Frustrating spins 1/2 and 1 on a heptagonal bipyramid

Sites 1…7 have spin s = 1; sites 8, 9 have spin s = 1/2. H = Σ J Sᵢ·Sⱼ over 21 bonds:
J = 1 on 1–7, 1–9, 2–9, 3–9, 4–5, 4–9, 5–6, 5–8, 6–7, 6–9, 7–8
J = x on 1–2, 1–8, 2–3, 2–8, 3–4, 3–8, 4–8, 5–9, 6–8, 7–9
As x rises from 0, bound the first point x* at which the ground state's total spin changes.

Bounds are rounded outwards (lower ones down, upper ones up), and the intercepts and slopes of the states' lines are rounded up. Percentages come from the printed bounds.

Write H = A + xB. For x ≤ 0, Lieb–Mattis applies to the sublattices {1,2,3,4,6,8} and {5,7,9}, of spins 5×1 + 1/2 = 11/2 and 2×1 + 1/2 = 5/2, so S = 3. Let E be the lowest energy with S = 3, and F that of the other 8 sectors. Certified diagonalization (0.2 s) gives, at x = 0:
S | multiplets | energy ≥ | slope ⟨B⟩ ≤
0 | 127 | −8.297 | −0.629
1 | 323 | −8.785 | 0.340
2 | 385 | −9.226 | 2.543
3 | 322 | −9.692 | 5.763
4 | 203 | −7.957 | 5.443
5 | 97 | −5.537 | 5.276
6 | 34 | −2.327 | 5.252
The 2 sectors left out have energy ≥ 1.774.

Split B into solvable pieces, with S(…) summing spins:
  (1/3) S(1,2,8)² ≥ (1/3)×(1/2)×(3/2) = 1/4; likewise S(3,4,8)²
  (1/3) S₂·S(1,3) ≥ −(1/3)×1×(2 + 1) = −1; likewise S₃·S(2,4)
  (1/6) S(2,3,8)² ≥ (1/6)×(1/2)×(3/2) = 1/8
  (1/3) S₈·S(1,6) ≥ −(1/3)×(1/2)×(2 + 1) = −1/2; likewise S₈·S(4,6)
  S₉·S(5,7) ≥ −(1/2)×(2 + 1) = −3/2
  (1/3) S₆·S₈ ≥ −(1/3)×(1/2)×(1 + 1) = −1/3
Pairs in several pieces get their full J: 2/3 + 1/3 = 1 on 1–2, 1–8, 2–8; 3×1/3 = 1 on 2–3, 6–8 (and pairs equivalent by symmetry). Subtract the squares' s(s+1) terms, (5/3)×2 + (5/6)×(3/4) = 95/24. So B ≥ 2×1/4 − 2×1 + 1/8 − 2×1/2 − 3/2 − 1/3 − 95/24 = −49/6. By Weyl, F ≥ −9.226 − (49/6)x while E's state at x = 0 gives E ≤ −9.691 + 5.763x, so x* ≥ 0.465/(41789/3000) ≥ 0.0333.

E and F are concave, so they lie above their chords and below their states' lines ⟨A⟩ + x⟨B⟩. The spin holds while one of E's lines is under F's chords, and has changed once one of F's lines is under E's chords. A coarse scan first finds the spin changed at x = 0.5, so start there.
x = 0.5: E ≥ −7.485 with line −8.305 + 1.642x, and F ≥ −9.112 (S = 0) with line −7.983 − 2.256x.
  −9.691 + 5.763x minus F's chord is −0.465 at 0 and 2.3025 at 0.5, so x* ≥ 0.5×0.465/2.7675 ≥ 0.084.
  S = 2's line from x = 0, −9.225 + 2.543x, minus E's chord is 0.467 at 0 and −0.4685 at 0.5, so x* ≤ 0.5×0.467/0.9355 ≤ 0.25.
x = 0.2: E ≥ −8.593 with line −9.616 + 5.121x, and F ≥ −8.774 (S = 2) with line −9.17 + 1.984x.
  −9.616 + 5.121x minus F's chord is −0.39 at 0 and 0.1822 at 0.2, so x* ≥ 0.2×0.39/0.5722 ≥ 0.136.
  −9.17 + 1.984x minus E's chord is 0.522 at 0 and −0.1802 at 0.2, so x* ≤ 0.2×0.522/0.7022 ≤ 0.149.
x = 0.14: E ≥ −8.9081 with line −9.6621 + 5.387x, and F ≥ −8.8979 (S = 2) with line −9.1984 + 2.1474x.
  [0, 0.14] is safe: at worst, at 0.14, −8.907 < −8.898.
  −9.6621 + 5.387x minus F's chord is −0.01002 at 0.14 and 0.1893 at 0.2, so x* ≥ 0.14 + 0.06×0.01002/0.19932 ≥ 0.1430.
  −9.1984 + 2.1474x minus E's chord is 0.010336 at 0.14 and −0.17592 at 0.2, so x* ≤ 0.14 + 0.06×0.010336/0.186256 ≤ 0.1434.

So 0.1430 ≤ x* ≤ 0.1434. The width is 0.28% of the lower end, and Weyl's bound reached 23% of that end. To first order in x, S = 2 would cross at (−9.226 + 9.692)/(5.763 − 2.543) ≈ 0.145. Classical spins start to cant near 0.137. Further diagonalization finds a ground state with S = 2 at x = 0.144; S = 0 at x = 0.5, 1, 1.5, 2, 3, 5 and 10.